Anticommutation bounds for Ising bonds with mixed axes on a 13-site fragment of the face-centred cubic lattice

With Pauli matrices X, Y, Z on 13 sites, H is the sum of
XᵢXⱼ on i–j = 3–8, 4–9, 6–8, 8–9, 8–11, 9–10, 9–11, 11–12, 11–13
ZᵢZⱼ on i–j = 1–2, 1–5, 1–7, 2–5, 2–7, 2–8, 2–9, 3–6, 4–10, 5–7, 5–8, 5–11, 7–9, 7–11, 12–13
Bound its lowest eigenvalue E₀.

Bounds, including those on the stars' eigenvalues, are rounded outwards (lower ones down, upper ones up). Percentages come from the printed bounds.

The 24 terms alone give E₀ ≥ −24×1 = −24. If strings P anticommute in pairs, (Σ cP)² = Σ c². Split H into such groups, and add up their minima:
  X₃X₈ + Z₃Z₆ ≥ −√2
  X₄X₉ + Z₄Z₁₀ ≥ −√2
  X₆X₈ + Z₅Z₈ ≥ −√2
  X₈X₉ + Z₇Z₉ ≥ −√2
  X₈X₁₁ + Z₂Z₈ ≥ −√2
  X₉X₁₀ + Z₂Z₉ ≥ −√2
  X₉X₁₁ + Z₇Z₁₁ ≥ −√2
  X₁₁X₁₂ + Z₅Z₁₁ ≥ −√2
  X₁₁X₁₃ + Z₁₂Z₁₃ ≥ −√2
  the 6 terms left, one by one, ≥ −6
So E₀ ≥ −9×√2 − 6×1 ≥ −18.728.

Or split H into stars, each with half of each of one site's bonds. Their lowest eigenvalues are at least −1.5 for {1}, −2.5 for {2,5,7}, −0.708 for {3,4,6,10,12,13} and −2.237 for {8,9,11}, so E₀ ≥ −19.959.

From above, take a stabilizer state with X₄X₉ = X₉X₁₀ = X₉X₁₁ = X₁₁X₁₂ = X₁₁X₁₃ = Z₁Z₂ = Z₁Z₅ = Z₂Z₇ = Z₂Z₈ = Z₃Z₆ = −1. Then Z₅Z₇ = Z₁Z₂·Z₁Z₅·Z₂Z₇ = −1, Z₅Z₈ = Z₁Z₂·Z₁Z₅·Z₂Z₈ = −1, Z₁Z₇ = Z₁Z₂·Z₂Z₇ = +1 (frustrated) and Z₂Z₅ = Z₁Z₂·Z₁Z₅ = +1 (frustrated). The other 10 terms average 0, as each anticommutes with one of these (X₃X₈ with Z₂Z₈, X₆X₈ with Z₂Z₈, X₈X₉ with Z₂Z₈, X₈X₁₁ with Z₂Z₈, Z₂Z₉ with X₄X₉, Z₄Z₁₀ with X₄X₉, Z₅Z₁₁ with X₉X₁₁, Z₇Z₉ with X₄X₉, …). So E₀ ≤ −12×1 + 2×1 = −10.

A Lanczos vector on 8192 states certifies E₀ ≤ −11.20946. Relative to that upper bound, the groups are 67% off, the stars 78% and the stabilizer state 11%. A moment bound minimizes ⟨H⟩ requiring only ⟨O†O⟩ ≥ 0, for O in the span of 1 and:
  the 39 single Paulis (14 moments after symmetry): E₀ ≥ −16.647, 49% off
  the 24 terms, knowing only which anticommute (Lovász): E₀ ≥ −18.728, 67% off
  the terms, with their true products (41 moments): E₀ ≥ −11.921, 6.3% off
  + all strings on a site or bond (106 moments, 0.1 s): E₀ ≥ −11.612, 3.6% off
  + products of touching terms (156 moments, 0.5 s): E₀ ≥ −11.269, 0.53% off
  + products of any two terms (529 moments, 4 s): E₀ ≥ −11.20947, <0.001% off

Uncertified means of each type of term:
term | Lovász | last relaxation | a ground state
XX | −0.707 | −0.460 | −0.460
ZZ | −0.824 | −0.471 | −0.471